Do the charges −1, −1 and 1.1 bind at masses 1, 2/3 and 0.1?

In the 3D continuum (ħ = 1), three particles with masses 1, 2/3 and 0.1 and charges −1, −1 and 1.1 have
H = p₁²/2 + 3p₂²/4 + 5p₃² + 1/r₁₂ − 1.1/r₁₃ − 1.1/r₂₃.
E is the bottom of the spectrum at zero total momentum.

Final and intermediate bounds are rounded outwards (lower ones down, upper ones up), with their coefficients rounded in the safe direction. Percentages come from the printed numbers.

1. The threshold. The atom 13 has reduced mass 1/11 and energy −0.055 and the atom 23 has reduced mass 2/23 and energy −121/2300, so binding means E < −0.055. Far away, particle 2 feels −1/(10r), which guarantees some binding but not how much.

2. One exponential. Any state's mean energy bounds E from above. Put r₁₂ = x + y, r₁₃ = x + z, r₂₃ = y + z, with volume r₁₂r₁₃r₂₃ dx dy dz. For the weight exp(−αx − βy − γz), let Π = αβγ. In units of 1/Π³, the overlap (the integral of 1) is 2(α + β + γ)(αβ + αγ + βγ) − 4Π, and the integral of 1/r₁₂ is 2α²β² + (α + β + γ)Π. By parts, ψ = e^(−F) has ⟨p²⟩ = ⟨∇²F⟩/2. Between two exponentials with exponents a, b and a′, b′ at a particle, its p² gives (a + b)(a′ + b′) − (ab′ + a′b)(1 − cos θ), with θ the angle there, and the integral of 1 − cos θ₁ is 4α²(β + γ). Take ψ = exp(−r₁₂/2 − 9r₁₃/2 − r₂₃).
ψ² has (α, β, γ) = (10, 3, 11), Π = 330 and overlap 2·24·173 − 4·330 = 6984. 1/r₁₂ gives 2·30² + 7920 = 9720, 1/r₁₃ gives 2·110² + 7920 = 32120 and 1/r₂₃ gives 2·33² + 7920 = 10098.
Then p₁² gives (1/2)·9720 + (9/2)·32120 = 149400, p₂² gives (1/2)·9720 + 10098 = 14958 and p₃² gives (9/2)·32120 + 10098 = 154638. The kinetic energy is (1/2)·149400 + (3/4)·14958 + 5·154638 = 1718217/2 and the net attraction is −9720 + 1.1·32120 + 1.1·10098 = 36719.8.
Multiplying the exponents by λ gives ⟨H⟩ ≤ 123.011λ² − 5.25770λ. At λ ≈ 0.02137, E ≤ −5.25770²/(4·123.011) ≤ −0.056180. That is 2.1% below −0.055.

3. Two exponentials. Take ψ = φ + 0.8χ, with φ = exp(−r₁₂ − 8r₁₃ − 2r₂₃) and χ = exp(−r₁₂ − 2r₁₃ − 8r₂₃).
φ² has (α, β, γ) = (18, 6, 20), Π = 2160 and overlap 2·44·588 − 4·2160 = 43104. 1/r₁₂ gives 2·108² + 95040 = 118368, 1/r₁₃ gives 2·360² + 95040 = 354240 and 1/r₂₃ gives 2·120² + 95040 = 123840.
Then p₁² gives 118368 + 8·354240 = 2952288, p₂² gives 118368 + 2·123840 = 366048 and p₃² gives 8·354240 + 2·123840 = 3081600. The kinetic energy is (1/2)·2952288 + (3/4)·366048 + 5·3081600 = 17158680 and the net attraction is −118368 + 1.1·354240 + 1.1·123840 = 407520.
φχ has (α, β, γ) = (12, 12, 20), Π = 2880 and overlap 2·44·624 − 4·2880 = 43392. 1/r₁₂ gives 2·144² + 126720 = 168192, 1/r₁₃ gives 2·240² + 126720 = 241920 and 1/r₂₃ gives 2·240² + 126720 = 241920. The three 1 − cos θ give 18432, 18432 and 38400.
Then p₁² gives 27·43392 − 10·18432 = 987264, p₂² gives 27·43392 − 10·18432 = 987264 and p₃² gives 100·43392 − 68·38400 = 1728000. The kinetic energy is (1/2)·987264 + (3/4)·987264 + 5·1728000 = 9874080 and the net attraction is −168192 + 1.1·241920 + 1.1·241920 = 364032.
χ² has (α, β, γ) = (6, 18, 20), Π = 2160 and overlap 2·44·588 − 4·2160 = 43104. 1/r₁₂ gives 2·108² + 95040 = 118368, 1/r₁₃ gives 2·120² + 95040 = 123840 and 1/r₂₃ gives 2·360² + 95040 = 354240.
Then p₁² gives 118368 + 2·123840 = 366048, p₂² gives 118368 + 8·354240 = 2952288 and p₃² gives 2·123840 + 8·354240 = 3081600. The kinetic energy is (1/2)·366048 + (3/4)·2952288 + 5·3081600 = 17805240 and the net attraction is −118368 + 1.1·123840 + 1.1·354240 = 407520.
Relative to φ², the other two have the weights 1.6·(3/4)³ = 0.675 and 0.64·1³ = 0.64. The sums are about 99980.16 for the norm, 35219040 for the kinetic energy and 914054.4 for the attraction.
Multiplying the exponents by λ gives ⟨H⟩ ≤ 352.261λ² − 9.14235λ. At λ ≈ 0.01298, E ≤ −9.14235²/(4·352.261) ≤ −0.059318.

Result: E ≤ −0.059318. The system is bound by at least 0.059318 − 0.055 = 0.004318, or about 7.9% of the atom's binding energy. A large basis gives −0.063086 (uncertified), so the proof finds about 53% of the binding.
Step 3's state has ⟨1/r₁₂⟩ ≤ 0.0400, ⟨1/r₁₃⟩ ≈ 0.0775 and ⟨1/r₂₃⟩ ≈ 0.0667. So it stays below −0.055 while the coefficient of 1/r₁₂ is under 1 + 0.004318/0.0400 ≥ 1.10.

Second case. Three particles with masses 1, 2/3 and 0.1 and charges −1, −0.95 and 1.1 have
H = p₁²/2 + 3p₂²/4 + 5p₃² + 0.95/r₁₂ − 1.1/r₁₃ − 1.045/r₂₃.

1. The threshold. The atom 13 has reduced mass 1/11 and energy −0.055 and the atom 23 has reduced mass 2/23 and energy −43681/920000, so binding means E < −0.055. Far away, particle 2 feels −0.095/r, which guarantees some binding but not how much.

2. One exponential. Take ψ = exp(−r₁₂/2 − 4r₁₃ − r₂₃/2).
ψ² has (α, β, γ) = (9, 2, 9), Π = 162 and overlap 2·20·117 − 4·162 = 4032. 1/r₁₂ gives 2·18² + 3240 = 3888, 1/r₁₃ gives 2·81² + 3240 = 16362 and 1/r₂₃ gives 2·18² + 3240 = 3888.
Then p₁² gives (1/2)·3888 + 4·16362 = 67392, p₂² gives (1/2)·3888 + (1/2)·3888 = 3888 and p₃² gives 4·16362 + (1/2)·3888 = 67392. The kinetic energy is (1/2)·67392 + (3/4)·3888 + 5·67392 = 373572 and the net attraction is −0.95·3888 + 1.1·16362 + 1.045·3888 = 18367.56.
Multiplying the exponents by λ gives ⟨H⟩ ≤ 92.6518λ² − 4.55544λ. At λ ≈ 0.02458, E ≤ −4.55544²/(4·92.6518) ≤ −0.055994. That is 1.8% below −0.055.

3. Two exponentials. Take ψ = φ + 0.9χ, with φ = exp(−r₁₂ − 7r₁₃ − r₂₃) and χ = exp(−3r₁₃ − 7r₂₃).
φ² has (α, β, γ) = (16, 4, 16), Π = 1024 and overlap 2·36·384 − 4·1024 = 23552. 1/r₁₂ gives 2·64² + 36864 = 45056, 1/r₁₃ gives 2·256² + 36864 = 167936 and 1/r₂₃ gives 2·64² + 36864 = 45056.
Then p₁² gives 45056 + 7·167936 = 1220608, p₂² gives 45056 + 45056 = 90112 and p₃² gives 7·167936 + 45056 = 1220608. The kinetic energy is (1/2)·1220608 + (3/4)·90112 + 5·1220608 = 6780928 and the net attraction is −0.95·45056 + 1.1·167936 + 1.045·45056 = 189009.92.
φχ has (α, β, γ) = (11, 9, 18), Π = 1782 and overlap 2·38·459 − 4·1782 = 27756. 1/r₁₂ gives 2·99² + 67716 = 87318, 1/r₁₃ gives 2·198² + 67716 = 146124 and 1/r₂₃ gives 2·162² + 67716 = 120204. The three 1 − cos θ give 13068, 9396 and 25920.
Then p₁² gives 24·27756 − 3·13068 = 626940, p₂² gives 14·27756 − 7·9396 = 322812 and p₃² gives 80·27756 − 52·25920 = 872640. The kinetic energy is (1/2)·626940 + (3/4)·322812 + 5·872640 = 4918779 and the net attraction is −0.95·87318 + 1.1·146124 + 1.045·120204 = 203397.48.
χ² has (α, β, γ) = (6, 14, 20), Π = 1680 and overlap 2·40·484 − 4·1680 = 32000. 1/r₁₂ gives 2·84² + 67200 = 81312, 1/r₁₃ gives 2·120² + 67200 = 96000 and 1/r₂₃ gives 2·280² + 67200 = 224000.
Then p₁² gives 3·96000 = 288000, p₂² gives 7·224000 = 1568000 and p₃² gives 3·96000 + 7·224000 = 1856000. The kinetic energy is (1/2)·288000 + (3/4)·1568000 + 5·1856000 = 10600000 and the net attraction is −0.95·81312 + 1.1·96000 + 1.045·224000 = 262433.6.
Relative to φ², the other two have the weights 1.8·(512/891)³ ≈ 0.3415461 and 0.81·(64/105)³ ≈ 0.1834244. The sums are about 38901.5 for the norm, 10405200 for the kinetic energy and 306616 for the attraction.
Multiplying the exponents by λ gives ⟨H⟩ ≤ 267.476λ² − 7.88185λ. At λ ≈ 0.01473, E ≤ −7.88185²/(4·267.476) ≤ −0.058064.

Result: E ≤ −0.058064. The system is bound by at least 0.058064 − 0.055 = 0.003064, or about 5.6% of the atom's binding energy. A large basis gives −0.061404 (uncertified), so the proof finds about 48% of the binding.
Step 3's state has ⟨1/r₁₂⟩ ≤ 0.0341, ⟨1/r₁₃⟩ ≈ 0.0892 and ⟨1/r₂₃⟩ ≈ 0.0482. So it stays below −0.055 while the coefficient of 1/r₁₂ is under 0.95 + 0.003064/0.0341 ≥ 1.039.